Weighted cluster bounds for the Kondo lattice model on the square lattice at n = 1/2

Spin-½ electrons move on an infinite two-dimensional lattice. Each site i also has a localized spin ½, labelled i′. The bond vectors, in the lattice basis, are (1,0), (0,1). Each site has four bonds.

  H = −Σ_bonds t T_ij + Σ_sites J_K S_i·S_i′,

with T_ij = Σ_σ (c†_iσ c_jσ + h.c.), n_i = n_i↑ + n_i↓ and S_i the spin at i. Here t = 1 and J_K = −8. There are n = 1/2 electrons per site, and e is the ground-state energy per site. How well do clusters of 2 to 6 sites, and stars, bound e from below?

Bounds are rounded outwards (lower ones down, upper ones up), and levels are rounded down unless marked “about”. Unless stated otherwise, gaps and percentages come from the printed numbers.

Single bonds. Sharing each site's terms equally among its bonds writes H as a sum of two-site operators h.
  2 per cell: h = −T_12 − 2(S_1·S_1′ + S_2·S_2′). With N = 0 to 4 electrons the lowest levels are 0, −1.5, 0.5 − 0.5√33 ≥ −2.3723, −1.5 and 0.
A bond holds N = 1 on average, and that level lies on the levels' lower convex hull, so e ≥ 2 × [−1.5] = −3.0000.

Stars. Give each site its own terms, with μ = −2.5, and half of each of its bonds. Its neighbours then enter through a single orbital 2, with hopping ½√(Σt²).
  Σt² = 4 × 1², so h = −T_12 − 8 S_1·S_1′ + 2.5 n_1, with lowest levels 0, 0.25 − 0.25√17 ≥ −0.7808, −1.1439, 2.75 − 0.25√97 ≥ 0.2877 and 5 for N = 0 to 4.
So e ≥ −1.1439 − 2.5 × 0.5 = −2.3939.

Upper bounds come from trial states. Uncorrelated sites, filled at random so as to minimize just the on-site terms, have energy −1. A Fermi sea among frozen local spins (hardly any net spin) gives e ≤ −1.8618. Separate strips holding 4/5 of the bonds, in matrix-product states of bond dimension 120, give e ≤ −1.8305. A gap is the distance from a lower bound to −1.8618, relative to the energy −1 + 1.8618 = 0.8618 gained over the uncorrelated sites.

Anderson's clusters. Averaging a ground state over the lattice's symmetries keeps its energy and gives equivalent terms equal means. So if a cluster operator h has the same total coefficient, for each type of term, as one cell of H − μ Σ n_i, then e − 0.5μ = ⟨h⟩, which is at least the lowest level λ of h over all sectors of particle number and Sᶻ. Each bound has its own best μ, and a cluster's means refer to a mixture of the lowest states of h with the right density. The table gives the lower bound on e when each total is shared equally, and when the shares are optimized. Sites are named by position, so 10 is the site at (1,0).
row | sites | shape | bonds | largest sector | equal weights | optimized | gap | seconds
(a) | 00 01 10 | path | 2 | 56 | −2.7461 | −2.6614 | 93% | <0.1
(b) | 00 01 10 11 | 4-ring | 4 | 346 | −2.5788 | −2.5788 | 83% | 0.1
(c) | 00 01 02 11 | star | 3 | 346 | −2.7427 | −2.5193 | 76% | 0.2
(d) | 00 01 02 10 11 | 4-ring, one dangling site | 5 | 2252 | −2.4481 | −2.3902 | 61% | 2
(e) | 01 10 11 12 21 | star | 4 | 2252 | −2.5252 | −2.3119 | 52% | 2
(f) | 00 01 02 10 11 12 | two 4-rings | 7 | 15184 | −2.3442 | −2.2707 | 47% | 44
(g) | 01 02 10 11 12 21 | 4-ring, two dangling sites | 6 | 15184 | −2.4218 | −2.2739 | 48% | 48
Optimized, (e) with 5 sites beats every equal-weight row. At equal size, optimized (c) beats (b) and (e) beats (d) despite having fewer bonds.

Number the sites as listed, from 1. Row (a) has bonds 12 13. Its optimized weights, at μ = −3.88, round to
  h = −2(T_12 + T_13)/2 − 4.84 S_1·S_1′ − 3.16(S_2·S_2′ + S_3·S_3′)/2 + 2.21 n_1 + 1.67(n_2 + n_3)/2.
With 0, 1, 2, … electrons the lowest levels are about 0.00, −0.722, −0.721, −0.12, 1.08, 3.65, 7.76. The proved minimum gives e ≥ −0.7217 − 3.88 × 0.5 = −2.6617. A separate certificate, not shown, has less rounded coefficients, and its own minimum over all particle numbers gives −2.6614.

Row (c) has bonds 12 23 24. Its optimized weights, at μ = −3.95, round to
  h = −2(T_12 + T_23 + T_24)/3 − 3.15(S_1·S_1′ + S_3·S_3′ + S_4·S_4′)/3 − 4.85 S_2·S_2′ + 1.72(n_1 + n_3 + n_4)/3 + 2.23 n_2.
The levels are about 0.00, −0.543, −0.544, −0.21, 0.21, 1.04, 1.87, 4.02, 7.90. The proved minimum gives e ≥ −0.5443 − 3.95 × 0.5 = −2.5193.

Row (d) has bonds 12 14 23 25 45. Its optimized weights, at μ = −2.84, round to
  h = −1.05(T_12 + T_25)/2 − 0.47(T_14 + T_45)/2 − 0.48 T_23 − 2.79(S_1·S_1′ + S_5·S_5′)/2 − 3.68 S_2·S_2′ − 0.63 S_3·S_3′ − 0.9 S_4·S_4′ + 0.94(n_1 + n_5)/2 + 1.37 n_2 + 0.24 n_3 + 0.29 n_4.
The levels are about 0.00, −0.69, −0.971, −0.970, −0.83, −0.61, −0.07, 0.62, 1.42, 2.99, 5.68. The proved minimum gives e ≥ −0.9708 − 2.84 × 0.5 = −2.3908. A separate certificate with less rounded coefficients gives −2.3902.

Row (e) has bonds 13 23 34 35. In its certificate, at μ = −2.51, h is the sum over rows of the coefficient times the average of the operators.
operators | equal share | mean at equal shares (uncertified) | optimized coefficient, rounded
S_i·S_i′, total −8:
  S_1·S_1′, S_2·S_2′, S_4·S_4′, S_5·S_5′ | 4/5 | 0.09 | −3.18
  S_3·S_3′ | 1/5 | 0.10 | −4.82
n_i, total 2.51:
  n_1, n_2, n_4, n_5 | 4/5 | 0.41 | 0.73
  n_3 | 1/5 | 0.86 | 1.78
The terms that leave no choice add −2(T_13 + T_23 + T_34 + T_35)/4.
The levels are about 0.00, −0.76, −1.056, −1.058, −1.055, −0.99, −0.62, −0.24, 0.14, 1.70, 5.02. The proved minimum gives e ≥ −1.0577 − 2.51 × 0.5 = −2.3127. A separate certificate with less rounded coefficients gives −2.3119. Equal weights let ⟨n_3⟩ exceed ⟨n_1⟩ by 0.45, and the optimum brings both to about 0.50.

Reweighting (e) gains 0.2133, or 32% of its gap at equal weights. By the unrounded bounds of separate runs, reweighting only n_i gives 70% of that gain and only S_i·S_i′ gives under 1%.

The gap 0.4501 of (e) splits among the terms of H by the difference of their uncertified means:
term | coefficient per site | mean in the bound | in the best trial state | part of the gap
T_ij | −2 | 0.75393 | 0.51825 | 0.471
S_i·S_i′ | −8 | 0.10050 | 0.10316 | −0.021

Result: −2.2707 ≤ e ≤ −1.8618, a gap of 47%. The lower bound comes from row (f), by a separate certificate that is not shown.